H₅⁴⁺ as an even chain of five, lowest π state: a lower bound from the local energy, built term by term

An electron moves around these fixed nuclei, with positions (x, y, z) in bohr:
  1: charge 1 at (0, 0, −2.8)
  2: charge 1 at (0, 0, −1.4)
  3: charge 1 at (0, 0, 0)
  4: charge 1 at (0, 0, 1.4)
  5: charge 1 at (0, 0, 2.8)
E is the lowest level that is odd in x. In atomic units, without the constant repulsion between the nuclei, H = −∇²/2 + V, where V is the sum over the nuclei of −(charge)/(distance from the nucleus). The lowest such state is χ = x times a positive function, as it has no nodes beyond those that its symmetry forces. Since ∇²χ = 0, ∇²(χf) = χΔf, where Δf = ∇²f + 2∇χ·∇f/χ.
A variational calculation with many Gaussians gives E ≈ −1.4853 (computed). The task is to prove a lower bound without a basis set.

Terms that are alike share a coefficient, and are written as sums:
  Σ is over all the nuclei
  Σ_A is over nuclei 1 and 5
  Σ_B is over nuclei 2 and 4
  Σ_C is over nucleus 3
  Σ_K is over the pairs (1, 2) and (5, 4), 1.4 apart
  Σ_L is over the pairs (2, 3) and (4, 3), 1.4 apart
Inside a sum, a is the electron's distance from the first nucleus and b from the second. So |∇a| = 1 and Δa = 4/a, and c = ∇a·∇b is the cosine of the angle between the directions to the two nuclei. Also r² = x² + y² + z².

The local energy of φ = χ exp(−S) is
  W = Hφ/φ = V + ΔS/2 − |∇S|²/2.
For any state ψ of this symmetry, integration by parts gives ⟨ψ|H − W|ψ⟩ = ∫|∇ψ − ψ∇φ/φ|²/2 ≥ 0, so E ≥ inf W (Barta's inequality). Here S must be finite inside the region. It may have cusps, but no kink across a surface, which would add a delta function to W. W is concave in the coefficients of S, so optimizing them is a convex problem with one constraint for each configuration, and only a few constraints are active. Adding a multiple of f to S changes W at the rate Δf/2 − ∇S·∇f. It can raise the best bound by at most its coefficient times the sum of these rates, weighted by the active constraints' Lagrange multipliers. Limits are for ε → 0⁺. Where W diverges, the constraint is that its leading coefficient is not negative, and the rates are those of that coefficient. The rates use the printed coefficients. Multipliers and optimized values are only computed. The multipliers add up to 1, apart from those where W diverges, and negligible ones are left out. “Proved” means that W ≥ the bound was verified for all configurations by interval arithmetic on boxes, with 1/r as a coordinate far away, and with each pole bounded through its coefficient. Proved bounds are rounded down, and the gaps and their percentages come from the bounds and E as printed.

Start with S = α Σ_A(a) + β Σ_B(a) + γ Σ_C(a), a product of orbitals on all the nuclei. W's poles at the nuclei must not be negative, so α ≥ 1/2, β ≥ 1/2 and γ ≥ 1/2. But far away all the ∇a are parallel, so |∇S|² tends to at least 25/4, and the best bound is only −25/8. S needs each cusp only near its own nucleus.

Each new term comes from a scan of simple ones, with additive constants sized from the variational calculation. Every candidate in turn is added, with all the coefficients roughly optimized, and one is picked by how close its bound comes to the computed E, with a penalty for a long formula. The other candidates shown are sampled afterwards, favouring those that gain, but leaving out any that beat it or nearly tie. Pairs of the candidates shown are tried too, though some may be skipped. A pair is kept only if it looks clearly better than those tried that include the term picked and have no tiny coefficient. The search also tries dropping a term that it added earlier, or changing any additive constant in it. These tries are reported only when they are adopted.

Round 1. About 180 candidates are tried for a term δf, including these:
  f = Σ_K(ln(a² + b²)), Δf = Σ_K(20/(a² + b²) − 4a²/(a² + b²)² − 4b²/(a² + b²)² − 8abc/(a² + b²)²).
  f = ln(Σ(1/(10 + a)²)), for which, with m for the sum, ∇m = Σ((−2/(10 + a)³)∇a), Δm = Σ(6/(10 + a)⁴ − 8/(a(10 + a)³)) and Δf = Δm/m − |∇m|²/m².
  f = Σ_K(ab/(a + b)), Δf = Σ_K(4a/(b(a + b)) + 4b/(a(a + b)) + 2c/(a + b) − 2a(3 + c)/(a + b)² − 2b(3 + c)/(a + b)² + 4ab(1 + c)/(a + b)³).
  f = ln(Σ_A(exp(−0.6a)) + Σ_B(exp(−0.6a)) + 2 Σ_C(exp(−0.6a))).
  f = Σ_B(1/(1 + a²)), Δf = Σ_B(8a²/(1 + a²)³ − 10/(1 + a²)²).
  f = ln(Σ_A(exp(−0.6a)) + Σ_B(exp(−0.6a)) + 0.5 Σ_C(exp(−0.6a))).
  f = 1/Σ(1/(10 + a)), for which, with m for the sum, ∇m = Σ((−1/(10 + a)²)∇a), Δm = Σ(2/(10 + a)³ − 4/(a(10 + a)²)) and Δf = 2|∇m|²/m³ − Δm/m².
With all the coefficients optimized again:
  f | best δ | bound
  Σ_K(ln(a² + b²)) | no gain (meaning under about 1% of what is left to gain)
  ln(Σ(1/(10 + a)²)) | −10 | −1.540
  Σ_K(ab/(a + b)) | 0.52 | −2.144
  ln(Σ_A(exp(−0.6a)) + Σ_B(exp(−0.6a)) + 2 Σ_C(exp(−0.6a))) | −1.4 | −1.496
  Σ_B(1/(1 + a²)) | no gain
  ln(Σ_A(exp(−0.6a)) + Σ_B(exp(−0.6a)) + 0.5 Σ_C(exp(−0.6a))) | −1.2 | −1.512
  1/Σ(1/(10 + a)) | 14 | −1.522
Keep ln(Σ_A(exp(−0.6a)) + Σ_B(exp(−0.6a)) + 2 Σ_C(exp(−0.6a))), so that S = α Σ_A(a) + β Σ_B(a) + γ Σ_C(a) + δ ln(Σ_A(exp(−0.6a)) + Σ_B(exp(−0.6a)) + 2 Σ_C(exp(−0.6a))).
With δ = −1.42, γ = −0.026, β = 0.17 and α = 0.206, E ≥ −1.4959 is proved, which leaves a gap of 0.011 to the computed E.

Round 2. About 120 candidates are tried for a term ηf, including these:
  f = Σ_L(ln(10 + ab)), Δf = Σ_L(4a/(b(10 + ab)) + 4b/(a(10 + ab)) + 2c/(10 + ab) − a²/(10 + ab)² − b²/(10 + ab)² − 2abc/(10 + ab)²).
  f = Σ_L(1/(a² + b²)), Δf = Σ_L(−20/(a² + b²)² + 8a²/(a² + b²)³ + 8b²/(a² + b²)³ + 16abc/(a² + b²)³).
  f = Σ_C(√(10 + a²)), Δf = Σ_C(5/√(10 + a²) − a²/((10 + a²)√(10 + a²))).
  f = Σ_K((a − b)⁴), Δf = Σ_K(16(a − b)³/a − 16(a − b)³/b + 24(1 − c)(a − b)²).
  f = Σ_A(a²/(2 + a)), Δf = Σ_A(10/(2 + a) − 8a/(2 + a)² + 2a²/(2 + a)³).
  f = Σ_A(√(3 + a²)), Δf = Σ_A(5/√(3 + a²) − a²/((3 + a²)√(3 + a²))).
With all the coefficients optimized again:
  f | best η | bound
  Σ_L(ln(10 + ab)) | 0.076 | −1.4945
  Σ_L(1/(a² + b²)) | 0.0025 | −1.4954
  Σ_C(√(10 + a²)) | 0.13 | −1.4941
  Σ_K((a − b)⁴) | 0.00053 | −1.4955
  Σ_A(a²/(2 + a)) | 0.20 | −1.4917
  Σ_A(√(3 + a²)) | 0.19 | −1.4914
Keep Σ_A(√(3 + a²)), so that S = α Σ_A(a) + β Σ_B(a) + γ Σ_C(a) + δ ln(Σ_A(exp(−0.6a)) + Σ_B(exp(−0.6a)) + 2 Σ_C(exp(−0.6a))) + η Σ_A(√(3 + a²)).
With η = 0.19, δ = −1.53, γ = −0.067, β = 0.173 and α = 0.023, E ≥ −1.4917 is proved, which leaves a gap of 0.0064.
At the optimum, the active constraints are:
  (1) (1.14, 0, 1.22), 1.2 from nucleus 4: multiplier 0.57
  (2) (2.7, 0, 0.6), 2.8 from nuclei 3 and 4: multiplier 0.43
  (3) (ε, 0, 0), on nucleus 3: εW → 2γ − 0.742δ − 1 (to three digits), multiplier 0.054
  (4) (ε, 0, 2.8), on nucleus 5: εW → 2α − 0.625δ − 1 (to three digits), multiplier 0.0015

Round 3. About 100 candidates are tried for a term ζf, including these:
  f = Σ_L(ab/(2 + a + b)), Δf = Σ_L(4a/(b(2 + a + b)) + 4b/(a(2 + a + b)) + 2c/(2 + a + b) − 2a(3 + c)/(2 + a + b)² − 2b(3 + c)/(2 + a + b)² + 4ab(1 + c)/(2 + a + b)³).
  f = Σ_A(1/(1 + a²)), Δf = Σ_A(8a²/(1 + a²)³ − 10/(1 + a²)²).
  f = Σ_K((a − b)³), Δf = Σ_K(−12a²/b + 48a + 12b²/a − 48b − 12ac + 12bc).
  f = Σ_L((a − b)³), Δf = Σ_L(−12a²/b + 48a + 12b²/a − 48b − 12ac + 12bc).
With all the coefficients optimized again:
  f | rates at (1), (2), (3), (4) | weighted sum | best ζ | bound
  Σ_L(ab/(2 + a + b)) | 0.32, −0.54, 1.6, 0 | 0.037 | 0.060 | −1.4900
  Σ_A(1/(1 + a²)) | −0.020, 0.048, 0, 0 | 0.0092 | 0.079 | −1.4910
  Σ_K((a − b)³) | 0.76, 0.95, 0, 12 | 0.86 | 0.0038 | −1.4890
  Σ_L((a − b)³) | −1.7, 0.39, −24, 0 | −2.1 | −0.0015 | −1.4897
Keep Σ_K((a − b)³), so that S = α Σ_A(a) + β Σ_B(a) + γ Σ_C(a) + δ ln(Σ_A(exp(−0.6a)) + Σ_B(exp(−0.6a)) + 2 Σ_C(exp(−0.6a))) + η Σ_A(√(3 + a²)) + ζ Σ_K((a − b)³).
With ζ = 0.0038, η = 0.19, δ = −1.51, γ = −0.055, β = 0.1828 and α = 0.0105, E ≥ −1.4891 is proved, which leaves a gap of 0.0038.
At the optimum, the active constraints are:
  (1) (2.4, 0, 1.3), 2.4 from nucleus 4: multiplier 0.496
  (2) (1.22, 0, 1.34), 1.2 from nucleus 4: multiplier 0.39
  (3) (0.5, 0, 0.7), 0.86 from nuclei 3 and 4: multiplier 0.09
  (4) (0.5, 0, 0), 0.50 from nucleus 3: multiplier 0.02
  (5) (0, 0, 2.4), 0.40 from nucleus 5: multiplier 0.004

Round 4. About 90 candidates are tried for a term κf, including these:
  f = Σ_B(1/(3 + a²)), Δf = Σ_B(8a²/(3 + a²)³ − 10/(3 + a²)²).
  f = z²/(3 + r²), Δf = 2/(3 + r²) − 18z²/(3 + r²)² + 8r²z²/(3 + r²)³.
  f = Σ_L((a − b)²/(a + b)²), Δf = Σ_L(8(a − b)/(a(a + b)²) − 8(a − b)/(b(a + b)²) + 4(1 − c)/(a + b)² − 8(a − b)²/(a(a + b)³) − 8(a − b)²/(b(a + b)³) + 12(1 + c)(a − b)²/(a + b)⁴).
  f = z²/(10 + r²)², Δf = 2/(10 + r²)² − 36z²/(10 + r²)³ + 24r²z²/(10 + r²)⁴.
Two more from the sample are left out, because their weighted sums of rates are unreliable.
With all the coefficients optimized again:
  f | rates at (1), (2), (3), (4), (5) | weighted sum | best κ | bound
  Σ_B(1/(3 + a²)) | 0.072, −0.043, −0.30, −0.19, −0.16 | −0.012 | −0.037 | −1.4887
  z²/(3 + r²) | 0.017, −0.17, −0.074, 0.31, −0.48 | −0.060 | −0.027 | −1.4879
  Σ_L((a − b)²/(a + b)²) | 0.026, 0.043, 0.51, −2.7, −0.27 | 0.020 | no gain
  z²/(10 + r²)² | 0.00050, −0.0067, −0.00017, 0.0095, −0.019 | −0.0023 | −0.88 | −1.4876
Keep z²/(10 + r²)², so that S = α Σ_A(a) + β Σ_B(a) + γ Σ_C(a) + δ ln(Σ_A(exp(−0.6a)) + Σ_B(exp(−0.6a)) + 2 Σ_C(exp(−0.6a))) + η Σ_A(√(3 + a²)) + ζ Σ_K((a − b)³) + κz²/(10 + r²)².
With κ = −0.9, ζ = 0.0035, η = 0.163, δ = −1.424, γ = −0.024, β = 0.1889 and α = 0.0345, E ≥ −1.4877 is proved, which leaves a gap of 0.0024.
At the optimum, the active constraints are:
  (1) (1.89, 0, 1.14), 1.9 from nucleus 4: multiplier 0.8594
  (2) (0.7, 0, 0), 0.70 from nucleus 3: multiplier 0.09
  (3) (0.66, 0, 1.08), 0.73 from nucleus 4: multiplier 0.04
  (4) (0, 0, 1.1), 0.30 from nucleus 4: multiplier 0.01
  (5) (0, 0, 2.4), 0.40 from nucleus 5: multiplier 0.0006
  (6) (ε, 0, 2.8), on nucleus 5: εW → 2α − 0.625δ + 11.8ζ − 1 (to three digits), multiplier 0.02

Round 5. About 90 candidates are tried for a term νf, including these:
  f = Σ_B(1/(3 + a²)).
  f = Σ_L(ab/(0.5 + a + b)), Δf = Σ_L(4a/(b(0.5 + a + b)) + 4b/(a(0.5 + a + b)) + 2c/(0.5 + a + b) − 2a(3 + c)/(0.5 + a + b)² − 2b(3 + c)/(0.5 + a + b)² + 4ab(1 + c)/(0.5 + a + b)³).
  f = √(1 + r²), Δf = 5/√(1 + r²) − r²/((1 + r²)√(1 + r²)).
  f = Σ_A(1/(10 + a²)), Δf = Σ_A(8a²/(10 + a²)³ − 10/(10 + a²)²).
  f = Σ_L(ln(a + b)), Δf = Σ_L(4/(a(a + b)) + 4/(b(a + b)) − 2(1 + c)/(a + b)²).
  f = Σ_B(ln(0.5 + a)), Δf = Σ_B(4/(a(0.5 + a)) − 1/(0.5 + a)²).
  f = Σ_L(ln(a² + b²)), Δf = Σ_L(20/(a² + b²) − 4a²/(a² + b²)² − 4b²/(a² + b²)² − 8abc/(a² + b²)²).
The rates are left out, because not all their weighted sums are reliable.
With all the coefficients optimized again:
  f | best ν | bound
  Σ_B(1/(3 + a²)) | 0.065 | −1.48693
  Σ_L(ab/(0.5 + a + b)) | 0.015 | −1.48739
  √(1 + r²) | −0.019 | −1.48750
  Σ_A(1/(10 + a²)) | 0.75 | −1.48666
  Σ_L(ln(a + b)) | 0.0045 | −1.48756
  Σ_B(ln(0.5 + a)) | 0.031 | −1.48726
  Σ_L(ln(a² + b²)) | −0.0031 | −1.48739
Keep Σ_A(1/(10 + a²)), so that S = α Σ_A(a) + β Σ_B(a) + γ Σ_C(a) + δ ln(Σ_A(exp(−0.6a)) + Σ_B(exp(−0.6a)) + 2 Σ_C(exp(−0.6a))) + η Σ_A(√(3 + a²)) + ζ Σ_K((a − b)³) + κz²/(10 + r²)² + ν Σ_A(1/(10 + a²)).
With ν = 0.7, κ = −1.4, ζ = 0.0037, η = 0.17, δ = −1.436, γ = −0.023, β = 0.1874 and α = 0.03556, E ≥ −1.48672 is proved, which leaves a gap of 0.0014.

In all, S = 0.03556 Σ_A(a) + 0.1874 Σ_B(a) − 0.023 Σ_C(a) − 1.436 ln(Σ_A(exp(−0.6a)) + Σ_B(exp(−0.6a)) + 2 Σ_C(exp(−0.6a))) + 0.17 Σ_A(√(3 + a²)) + 0.0037 Σ_K((a − b)³) − 1.4z²/(10 + r²)² + 0.7 Σ_A(1/(10 + a²))
gives E ≥ −1.48672. The gap is 0.096% of the binding energy, −E.